The electric field gradient at N in triplet VN from energy bounds alone

VN has a bond of 1.54 Å, with z pointing from V to N. Ĥ is the Coulomb Hamiltonian of 8 electrons (22 more are frozen) in 8 orbitals: 8σ² 3π⁴ 1δ¹ 9σ¹ of Hartree–Fock (ROHF) in def2-TZVP, and the lowest 3 of the 4 virtual combinations closest to the MINAO space. Its rounded integrals define a finite-basis problem, not the continuum one. Energies are in mEh, with totals counted from E(ROHF) = −997.193 Eh. The spin-averaged Fock levels are 8σ −419 (55% on N), 3π −403 (70% on N), 1δ −151/165, 9σ −119 (94% on V) and 4π 215 (70% on V). Percentages are uncertified weights of orbitals on atoms and, below, of vectors in excitations i → a of the ROHF determinant (only the largest are listed).

ψ is the lowest of 568 ³A₁ states (in C₂v), and A is the electric field gradient at N, Σq(3z² − r²)/r⁵ over all other charges q, about that nucleus (in a.u.). Operators are projected on these states. Enclose ⟨A⟩ in ψ from the concavity of the lowest energy of Ĥ + λA, using a sharp floor under the second level and these trial states, found anew at each λ in fixed orbitals: configuration interaction truncated by excitation rank. Bounds are rounded outwards. Widths are taken from the printed bounds; other table entries, intermediate steps and diagnostics use unrounded values.

As exceptions, the worked example's bounds on ⟨A⟩, its δ, each λ* and ratios quoted in the text come from the printed numbers. The Ritz bound U is rounded up, and Temple's L down.

Shell by shell, ROHF gives 0.276 (nuclei and frozen electrons) − 2×1.186 (8σ) + 4×0.630 (3π) − 0.053 (1δ) − 0.042 (9σ) ≈ 0.33. A's spectrum lies between A₋ = −2.53 and A₊ = 4.7. With ψ as a trial state, the lowest ³A₁ level of Ĥ + λ(A − 0.33) obeys E₀(λ) ≤ E₀(0) + λ(⟨A⟩ − 0.33). So ⟨A⟩ is enclosed by a Ritz bound U ≥ E₀(0) and Temple's L = E − σ²/(β − E) ≤ E₀(±λ), where E and σ are a trial state's mean energy and spread. β is the second level (at λ = 0, 90% 8σ → 1δ) rounded down, and is proved by an untimed Cholesky factorization after lifting the lowest state. λ is in mEh per a.u.

CISDTQ (487 functions) has U = −91.07. At λ = 50, L = −100.141 − 18.963²/(100 + 100.141) ≈ −101.94, so ⟨A⟩ ≥ 0.33 + (−101.94 + 91.07)/50 ≈ 0.11. At λ = −20, L = −89.694 − 19.909²/(11 + 89.694) ≈ −93.64, so ⟨A⟩ ≤ 0.33 + (−91.07 + 93.64)/20 ≈ 0.46.
λ | E | σ | β | L | ⟨A⟩
−100 | −128.63 | 81.1 | −115 | −610.46 | ≤ 5.53
−50 | −90.78 | 22.7 | −41 | −101.11 | ≤ 0.54
−20 | −89.69 | 19.9 | 11 | −93.64 | ≤ 0.46
−10 | −90.20 | 19.5 | 27 | −93.44 | ≤ 0.57
−5 | −90.59 | 19.3 | 35 | −93.57 | ≤ 0.83
0 | −91.07 | 19.2 | 43 | −93.82 | –
10 | −92.28 | 19.0 | 59 | −94.67 | ≥ −0.03
20 | −93.80 | 18.9 | 75 | −95.93 | ≥ 0.08
50 | −100.14 | 19.0 | 100 | −101.94 | ≥ 0.11
100 | −116.10 | 19.3 | 96 | −117.86 | ≥ 0.06
200 | −166.16 | 18.4 | 69 | −167.61 | ≥ −0.06

Summed over excited states, the uncertified curvature −E₀″(0) is χ = 2×0.271²/174 (83% 8σ → 9σ) + 2×0.474²/505 (32% 3π² → 4π²) + 2×0.232²/517 (39% 8σ² → 4π²) + 2×0.530²/584 (46% 3π² → 4π²) + … ≈ 0.00339. If the uncertainty δ = U − L(0) = 2.75 and χ stayed constant, ±λ would give a width of 2δ/λ + χλ, which is least, 0.27, at λ* = √(5.50/0.00339) ≈ 40. Of the actual 0.35, rounding aside, about 64% comes from the errors of L, 33% from curvature and the rest from the error of U.

For each trial space, trying round λ in a range set by λ*, the excitation gap and A's spread, and with the width in units of 0.101, the distance from ROHF's 0.327 to the uncertified true 0.226:
trial | dimension | ms each | δ | λ* | best λ tried | lower | upper | width
ROHF | 1 | <0.1 | 2100 | 1100 | 200, −10 | A₋ | A₊ | 72
CIS | 9 | 0.2 | 2000 | 1100 | 200, −20 | A₋ | A₊ | 72
CISD | 85 | 0.4 | 140 | 290 | 200, −20 | −1 | A₊ | 56
CISDT | 285 | 4 | 9.2 | 74 | ±50 | −0.11 | 0.70 | 8.0
CISDTQ | 487 | 11 | 2.8 | 40 | 50, −20 | 0.11 | 0.46 | 3.5
CISDTQ5 | 561 | 18 | 0.031 | 4.3 | ±5 | 0.213 | 0.243 | 0.30

From CISDTQ to CISDTQ5, δ shrinks 90-fold and the width 12-fold. The ROHF value, 0.3269, is first excluded by CISDTQ5, and that proves that correlation in this space lowers ⟨A⟩ by 0.083 to 0.114 a.u. ⟨A⟩ is positive, as CISDTQ is the first to prove. Of the uncertified shift, −0.101, changes of occupation (chiefly 8σ −0.010, 3π −0.190, 1δ +0.005, 9σ +0.003 and 4π +0.192) supply −0.023. The other −0.078 is off-diagonal, A_pq times the density matrix, with its largest term from 3π–4π (4×0.596×(−0.0291) ≈ −0.069).

Varying V–N, with new orbitals but λ kept near its best value above, CISDTQ5 gives:
V–N | ROHF value | β − U | δ | λ | lower | upper
1.40 Å | 0.41 | 170 | 0.0099 | ±2 | 0.304 | 0.322
1.54 Å | 0.33 | 134 | 0.031 | ±5 | 0.213 | 0.243
1.70 Å | 1.35 | 99 | 0.10 | ±10 | 1.106 | 1.162

So ⟨A⟩ is lower at 1.54 Å than at any other value shown.